Proving the ground-state spin of a seven-site cluster with 10 bonds as a site energy varies

The seven sites have one orbital each, and the 10 bonds are 1–2–3–4–5–6, 2–4, 2–6, 2–7, 3–5 and 4–6. The Hamiltonian is H = −t Σ hᵢⱼ + U Σ nᵢ↑nᵢ↓, where hᵢⱼ = Σσ (c†ᵢσ cⱼσ + h.c.) hops along a bond. Here t = 1 and U = 12, so energies are in units of t.

Let H(λ) be this Hamiltonian with the energy of site 4 lowered by λ. E(S) is the finite model's lowest energy with six electrons and total spin S. Which spin is lowest at each point of 0 ≤ λ ≤ 1.5?

Lower bounds are rounded down, intervals where the spin is proved are rounded inwards, and those that contain a crossing outwards. Percentages come from the printed intervals.

Values on a grid prove nothing in between, but each E is a minimum of functions linear in λ, and so is concave. It therefore lies above the chord through any two lower bounds, between their points, and below the straight line ⟨H(λ)⟩ of any one trial state, whose slope is that state's occupation of the shifted sites, with a minus sign. The lower bounds below come from verified Cholesky factorizations (the numbers of multiplets are 490 for S = 0 and 588 for S = 1; 0.7 s in all), and the lines from the lowest state at each point, rounded upwards.

λ | E(0) ≥ | line above E(0) | E(1) ≥ | line above E(1) | other spins ≥
0 | −4.1698 | −4.1697 − 0.747λ | −4.2069 | −4.2068 − 0.6783λ | −3.9041
0.5 | −4.5567 | −4.1572 − 0.7988λ | −4.5626 | −4.1907 − 0.7436λ | −4.2882
0.62 | −4.6532 | −4.151 − 0.8098λ | −4.6527 | −4.1825 − 0.7582λ | −4.3841
0.8 | −4.8004 | −4.14 − 0.8253λ | −4.7911 | −4.1676 − 0.7793λ | −4.5303
1.5 | −5.3967 | −4.0828 − 0.8758λ | −5.3621 | −4.0889 − 0.8487λ | −5.1233

The lines above E(0) from λ = 0.8 and 1.5 meet at λ ≈ 1.1327, at a height of −5.0748. The nearest rival chord, under E(1), is at −5.0625 there and clears both ends too, so S = 0 on that whole interval. Between λ = 0.5 and 0.62, the chord under E(0) minus the line −4.1907 − 0.7436λ above E(1) goes from 0.0058 to −0.001468, which gives S = 1 from 0.5 up to 0.595. Between λ = 0.8 and 0.62, the chord under E(1) minus the line −4.14 − 0.8253λ above E(0) goes from 0.00914 to −0.001014, which gives S = 0 from 0.8 down to 0.638. The points were chosen one at a time, each near the middle of a long stretch that was still open. Using every interval's chords and the lines from its two ends, they decide this much:

point added | proved | share of the range left open
0 and 1.5 | S = 1 on (0, 0.26); S = 0 on (1.18, 1.5) | 61%
0.5 | S = 1 on (0, 0.56); S = 0 on (1.05, 1.5) | 33%
0.8 | S = 1 on (0, 0.58); S = 0 on (0.66, 1.5) | 5.3%
0.62 | S = 1 on (0, 0.606); S = 0 on (0.614, 1.5) | 0.53%

The triplet and the singlet cross somewhere in 0.606 ≤ λ ≤ 0.614. At λ = 0.62 their lines' slopes are −0.7582 and −0.8098, so raising λ favours the singlet.